Barta's bound for the XXZ model on a 9-site fragment of the face-centred cubic lattice

For 9 spins 1/2, H = Σ (−SᵢˣSⱼˣ − SᵢʸSⱼʸ + 2 SᵢᶻSⱼᶻ) over 14 bonds: 1–2, 1–4, 1–5, 1–7, 2–4, 2–5, 3–5, 3–9, 4–6, 4–7, 4–8, 5–7, 5–9, 6–8. Bound the lowest energy E with total Sᶻ = 1/2, and the step from E to the lowest energy with Sᶻ = 3/2.

Bounds are rounded outwards (lower ones down, upper ones up) unless marked “about”, and the stars' minima are rounded down. Errors and the step's range come from the printed bounds.

Every exchange element is −1/2, though the graph has odd loops, so E ≥ min Hψ/ψ for any ψ > 0 on the 126 configurations with 4 spins down. If a counts antiparallel bonds, ψ = 1 has Hψ/ψ = 7 − 1.5a. As a is at most 10 and averages 14×2×4×5/(9×8) = 70/9, −8 ≤ E ≤ −4.666.

Take ψ = tᵃ with t = 1.39. Exchanging an antiparallel bond's spins adds −½t^(the change in a) to the diagonal energy. The worst configuration at each a:
a | configurations | down spins of the worst | Hψ/ψ
10 | 12 | {2,3,6,7} | −3 − ½(2 + 4t⁻¹ + 4t⁻²) ≥ −6.474
9 | 30 | {1,3,4,6} | −2 − ½(2t + 4 + 3t⁻¹) ≥ −6.470
8 | 41 | {2,3,4,6} | −1 − ½(2t² + 3t + 2 + t⁻¹) ≥ −6.377
7 | 22 | {3,5,6,8} | −½(2t³ + t + 3 + t⁻³) ≥ −5.067
6 | 8 | {1,2,3,5} | 1 − ½(t⁴ + t³ + t² + 2t + 1) ≥ −5.066
5 | 8 | {1,2,4,7} | 2 − ½(3t³ + 2t²) ≥ −3.961
4 | 5 | {2,4,6,8} | 3 − ½(2t⁴ + t³ + t) ≥ −2.771
So E ≥ −6.474. Raising t worsens the row a = 9, and lowering it a = 10. Numerically, those values of a hold 40% and 38% of the true state's weight.

For comparison, a star of d bonds with Sᶻ = m has its lowest level at −Δ/4 − ½√((d+1)²/4 + (Δ² − 1)m²) if |m| ≤ (d − 1)/2, where Δ = 2 is the zz coupling. Its polarized states, at Δd/4, lie higher. H is half the sum of the stars of 2, 3, 4 and 5 bonds around every site, with the minima −0.5 − ½√(1.5² + 3×0.5²), −0.5 − ½√(2² + 3×1²), −0.5 − ½√(2.5² + 3×1.5²) and −0.5 − ½√(3² + 3×2²), so E ≥ ½(−4×1.367 − 2×1.823 − 2.303 − 2×2.792) = −8.5005.

The eigenvector certifies −6.05774 ≤ E ≤ −6.05773. Barta's and Rayleigh's bounds, each optimized, with parameters counted after symmetry and errors relative to that upper end:
  tᵃ (1 parameter): −6.470 (6.8%) and −5.875 (3.0%)
  a factor per bond and site (8 parameters): −6.198 (2.3%) and −6.043 (0.24%)
  + pairs at distance 2 (10 parameters): −6.132 (1.2%) and −6.0524 (0.088%)
  + all pairs (10 parameters): −6.132 (1.2%) and −6.0524 (0.088%)
Rayleigh's best t is about 1.594, and at its unrounded value Barta's bound is about −7.6.

With 3 spins down, such functions give [−5.205, −5.1007]. So by them alone the step lies between −5.205 + 6.0524 = 0.8474 and −5.1007 + 6.132 = 1.0313. That sector's eigenvector certifies [−5.10991, −5.10990], and the two eigenvectors narrow the difference to [0.94782, 0.94784].